Certified correlations of the spin-(1, ½, ½) Heisenberg diamond chain with single-ion anisotropy

Each cell n ∈ ℤ has spins aₙ, bₙ and cₙ of lengths 1, ½ and ½ (ħ = 1), and

H = Σₙ [aₙ·bₙ + aₙ·cₙ + bₙ·aₙ₊₁ + cₙ·aₙ₊₁ + 1.5 bₙ·cₙ − 0.5 (aᶻₙ)²].

Bound the mean of O = (aᶻₙ)², averaged over n, in every ground state, and then other correlations.

Bounds, including those on probabilities, are rounded outwards (lower ones down, upper ones up). Widths and probabilities come from the printed bounds.

The spectrum of O runs from 0 to 1. A matrix-product state of bond dimension χ = 48 has energy at most U = −2.7824 per cell. A ground state of H is a trial state for H + tΣₙO, so if that operator's energy is at least L(t), then t⟨O⟩ ≥ L(t) − U.

For t = 2, that operator is the sum of the translates of

K = a₂·b₂ + a₂·c₂ + b₁·a₂ + c₁·a₂ + 0.75 b₁·c₁ + 0.75 b₂·c₂ + 1.5 (aᶻ₂)².

The sectors of K begin at (5 − 2√97)/8 ≈ −1.8372 for total Sᶻ = 0, −1.717 for ±1, −0.262 for ±2 and 3.875 for ±3. So ⟨O⟩ ≥ (−1.838 + 2.7824)/2 ≥ 0.472.

For t = −2, take

K = a₂·b₂ + a₂·c₂ + b₁·a₂ + c₁·a₂ + 0.75 b₁·c₁ + 0.75 b₂·c₂ − 2.5 (aᶻ₂)².

The sectors of K begin at −4.385 for total Sᶻ = 0, −4.647 for ±1, −1.976 for ±2 and −0.125 for ±3. So ⟨O⟩ ≤ (−4.647 + 2.7824)/(−2) ≤ 0.933.

Averaged over translations, any state's density matrix on the consecutive sites b₁, c₁, a₂, b₂, c₂, a₃, b₃, c₃ (written b₁…c₃) has equal marginals on its first and last five spins. Minimizing the energy over all such matrices, at round values of t picked with hindsight from the optimization below, gives:

t | L(t) | ⟨O⟩
−2 | −4.546 | ≤ 0.882
−1 | −3.660 | ≤ 0.878
−0.5 | −3.243 | ≤ 0.922
0.5 | −2.498 | ≥ 0.568
1 | −2.188 | ≥ 0.594
2 | −1.695 | ≥ 0.543

With t optimized for each side, and shown rounded, the interval closes as follows. Each row rests on separate certificates, which are not printed. Widths are fractions of the operator's spectral range.

best cluster tried of each length, by L(0) | L(0) | best t (lower, upper) | ⟨O⟩ | width | time
a₁…a₂ | −3.027 | 1.51, −5.35 | 0.373 to 0.957 | 58% | 0.1 s
b₁…c₂ | −2.989 | 1.753, −3.112 | 0.474 to 0.923 | 45% | 0.1 s
a₁…c₂ | −2.975 | 1.66, −2.65 | 0.504 to 0.913 | 41% | 0.3 s
a₁…a₃ | −2.856 | 0.795, −1.3926 | 0.592 to 0.882 | 29% | 1 s
b₁…c₃ | −2.852 | 0.88, −1.27 | 0.596 to 0.875 | 28% | 2 s

Without any U, b₁…c₃ allows 0 to 1; with U = −2.12499 (χ = 1), 0.276 to 1; with U = −2.597 (χ = 2), 0.452 to 0.956; with U = −2.755 (χ = 4), 0.567 to 0.894.

The same method bounds other means. The last two columns, from the density matrix that gives L(0) and from the trial state, are uncertified.

operator | spectral range | proved on b₁…c₃ | width | at L(0) | trial state
aₙ·bₙ | 1.5 | −0.898 to −0.461 | 29% | −0.713 | −0.695
bₙ·cₙ | 1 | 0.176 to 0.25 | 7.4% | 0.250 | 0.250
(aᶻₙ)² | 1 | 0.596 to 0.875 | 28% | 0.748 | 0.752
aᶻₙbᶻₙ | 1 | −0.407 to −0.140 | 27% | −0.294 | −0.289
aˣₙbˣₙ + aʸₙbʸₙ | 1.414 | −0.592 to −0.196 | 28% | −0.420 | −0.406
bᶻₙcᶻₙ | 0.5 | 0.025 to 0.187 | 32% | 0.118 | 0.114
bˣₙcˣₙ + bʸₙcʸₙ | 1 | 0.059 to 0.225 | 17% | 0.132 | 0.136
cᶻₙbᶻₙ₊₁ | 0.5 | −0.009 to 0.183 | 38% | 0.109 | 0.099
cˣₙbˣₙ₊₁ + cʸₙbʸₙ₊₁ | 1 | 0.007 to 0.209 | 20% | 0.108 | 0.093

These averages over n have consequences. The spins aₙ and bₙ add up to ½ with mean probability 64.0 to 93.2%. The term 1.5 bₙ·cₙ has a positive mean energy, at least 0.264. The spin aₙ has z component 0 with mean probability 12.5 to 40.4%. The sign of ⟨cᶻₙbᶻₙ₊₁⟩ stays open.